Lower bounds from smaller clusters, for charges (−1, −1, +1, −2, +2) of masses (5, 5, 3, 1.5, 1) in a plane

Five point charges move in a continuous plane, with H = Σ pᵢ²/2mᵢ + Σᵢ<ⱼ qᵢqⱼ/rᵢⱼ and ħ = 1. Particles 1 to 5 have charges −1, −1, +1, −2, +2 and masses 5, 5, 3, 1.5, 1. E is the bottom of the spectrum, at zero total momentum, with identical particles symmetric in space. Labels such as 13 name groups of particles. Bound E by splitting H.

Bounds are rounded outwards (lower ones down, upper ones up), with each ν in the sums over pairs rounded down. Gaps, and percentages of them, come from the printed numbers.

If H is split into pieces, E is at least the sum of their ground energies. An attraction −g/r with kinetic energy νk²/2, where the momentum k is conjugate to the separation, has the ground energy −2g²/ν. An isolated pair has ν = 1/mᵢ + 1/mⱼ:
attracting pairs | g | ν | energy alone
13, 23 | 1 | 8/15 | −3.75
15, 25 | 2 | 1.2 | −20/3
34 | 2 | 1 | −8
45 | 4 | 5/3 | −19.2

Drop the repulsions (12, 14, 24, 35) and divide each particle's kinetic energy equally among its attractions. Rounded down, the pairs get ν₁₃ = ν₂₃ = 0.2111; ν₁₅ = ν₂₅ = 13/30; ν₃₄ = 4/9; ν₄₅ = 2/3, so E ≥ −2[2 × 1/0.2111 + 2 × 4/(13/30) + 4/(4/9) + 16/(2/3)] ≥ −121.872. Better, particle 1 gives 0.47 to 13 and 0.53 to 15; 2 gives 0.47 to 23 and 0.53 to 25; 3 gives 0.32 to 13, 0.32 to 23 and 0.36 to 34; 4 gives 0.42 to 34 and 0.58 to 45; 5 gives 0.3 to 15, 0.29 to 25 and 0.41 to 45. Then ν₁₃ = ν₂₃ = 0.2006; ν₁₅ = 0.406; ν₂₅ = 0.396; ν₃₄ = 0.4; ν₄₅ = 0.7966, and E ≥ −2[2 × 1/0.2006 + 4/0.406 + 4/0.396 + 4/0.4 + 16/0.7966] ≥ −120.018.

At zero total momentum p₁ can be eliminated, and any combination Σcₙpₙ with cⱼ − cᵢ = 1 (and c₁ = 0) is conjugate to the separation of i and j. A semidefinite program picks
k₁₃ = 0.532p₂ + p₃ + 0.558p₄ + 0.433p₅, ν₁₃ = 0.286
k₁₅ = 0.433p₂ + 0.352p₃ + 0.532p₄ + p₅, ν₁₅ = 0.634
k₂₃ = −0.532p₂ + 0.468p₃ + 0.026p₄ − 0.099p₅, ν₂₃ = 0.286
k₂₅ = −0.433p₂ − 0.081p₃ + 0.099p₄ + 0.567p₅, ν₂₅ = 0.634
k₃₄ = −0.376p₃ + 0.624p₄ + 0.188p₅, ν₃₄ = 0.62
k₄₅ = −0.103p₃ − 0.526p₄ + 0.474p₅, ν₄₅ = 1.26
To three decimals, Σνk² is 0.4p₂² + 0.532p₃² + 0.865p₄² + 1.199p₅² + 0.4p₂·p₃ + 0.4p₂·p₄ + 0.4p₂·p₅ + 0.399p₃·p₄ + 0.399p₃·p₅ + 0.4p₄·p₅, and twice the kinetic energy is 0.4p₂² + 0.533p₃² + 0.867p₄² + 1.2p₅² + 0.4p₂·p₃ + 0.4p₂·p₄ + 0.4p₂·p₅ + 0.4p₃·p₄ + 0.4p₃·p₅ + 0.4p₄·p₅. Unrounded, the latter minus the former is positive semidefinite. So E ≥ −2[2 × 1/0.286 + 2 × 4/0.634 + 4/0.62 + 16/1.26] ≥ −77.523.

A triple can also keep part of a repulsion. Each takes a positive part of the kinetic form, which fixes its three ν (rounded here, with their shares of the isolated values; the rest of each is spent in triples that lack that pair). Its energy is at least inf (hφ)/φ for its Hamiltonian h and any φ > 0 (Barta). Here log φ is a polynomial of 255 terms in compactified distances, and Bernstein expansions verify the infimum. With optimized shares:
135 (and likewise 235): potential −0.14/r₁₃ − 0.16/r₁₅ + 0.17/r₃₅, with ν₁₃ = 0.05845 (11%), ν₁₅ = 0.07144 (6.0%), ν₃₅ = 0.00838 (0.63%). Its pair 15 alone would have −0.7167, and the triple is above −0.8041.
123: potential −0.65/r₁₃ − 0.65/r₂₃ + 0.75/r₁₂, with ν₁₃ = 0.2634 (49%), ν₂₃ = 0.2634 (49%), ν₁₂ = 0.0380 (9.5%). Its pair 13 alone would have −3.208, and the triple is above −3.6300.
134 (and likewise 234): potential −0.21/r₁₃ − 0.23/r₃₄ + 0.26/r₁₄, with ν₁₃ = 0.08308 (16%), ν₃₄ = 0.09476 (9.5%), ν₁₄ = 0.01621 (1.9%). Its pair 34 alone would have −1.117, and the triple is above −1.2112.
345: potential −1.54/r₃₄ − 1.36/r₄₅ + 1.66/r₃₅, with ν₃₄ = 0.6626 (66%), ν₄₅ = 0.5606 (34%), ν₃₅ = 0.0859 (6.4%). Its pair 34 alone would have −7.158, and the triple is above −7.9012.
125: potential −0.24/r₁₅ − 0.24/r₂₅ + 0.25/r₁₂, with ν₁₅ = 0.1133 (9.4%), ν₂₅ = 0.1133 (9.4%), ν₁₂ = 0.0124 (3.1%). Its pair 15 alone would have −1.017, and the triple is above −1.2431.
145 (and likewise 245): potential −1.6/r₁₅ − 1.32/r₄₅ + 1.74/r₁₄, with ν₁₅ = 0.6918 (58%), ν₄₅ = 0.5250 (32%), ν₁₄ = 0.1038 (12%). Its pair 15 alone would have −7.401, and the triple is above −7.8017.
So E ≥ −2 × 0.8041 − 3.6300 − 2 × 1.2112 − 7.9012 − 1.2431 − 2 × 7.8017 ≥ −32.409.

From above, 300 correlated Gaussians give E ≤ −24.603, in ball arithmetic. Relative to that energy:
pieces | E ≥ | gap | seconds
pairs, equal shares | −121.872 | 395% | –
pairs, tuned shares | −120.018 | 388% | –
pairs, mixed momenta | −77.523 | 215% | 0.04
triples | −32.409 | 32% | 460
Thus −32.409 ≤ E ≤ −24.603, from the row for triples. Triples close 85% of the gap that pairs leave.

The rest is uncertified. The triples' own trial energies add up to −31.973, so up to about 5.6% of their gap comes from bounding them, and the rest from the splitting. With the repulsions dropped, the best triples would give about −74.1. In the Gaussian state the repulsion is 2.80 (12), 12.2 (14, 24) and 6.98 (35), or 42% of the pairs' gap of 52.920. Each triple's mean in that state exceeds its bound. The last column is the loss, relative to |E|, of the best splitting without that triple and its copies.
triple | mean | excess, over all copies | loss without it
135 (×2) | −0.4413 | 0.7256 | under 0.5%
123 | −2.7769 | 0.8531 | 2.4%
134 (×2) | −0.7861 | 0.8502 | 0.66%
345 | −6.2599 | 1.6413 | 17%
125 | −0.6353 | 0.6078 | under 0.5%
145 (×2) | −6.2383 | 3.1268 | 42%

The relaxations' optimal ⟨1/r⟩, beside the Gaussian state's:
pairs | coupling | pairs' optimum | triples' optimum | Gaussians
12 | +1 | dropped | 3.0 | 2.80
13, 23 | −1 | 14.0 | 7.3 | 5.34
14, 24 | +2 | dropped | 2.9 | 3.04
15, 25 | −2 | 12.6 | 6.7 | 4.08
34 | −2 | 12.9 | 6.9 | 4.74
35 | +2 | dropped | 3.0 | 3.49
45 | −4 | 12.7 | 7.3 | 8.67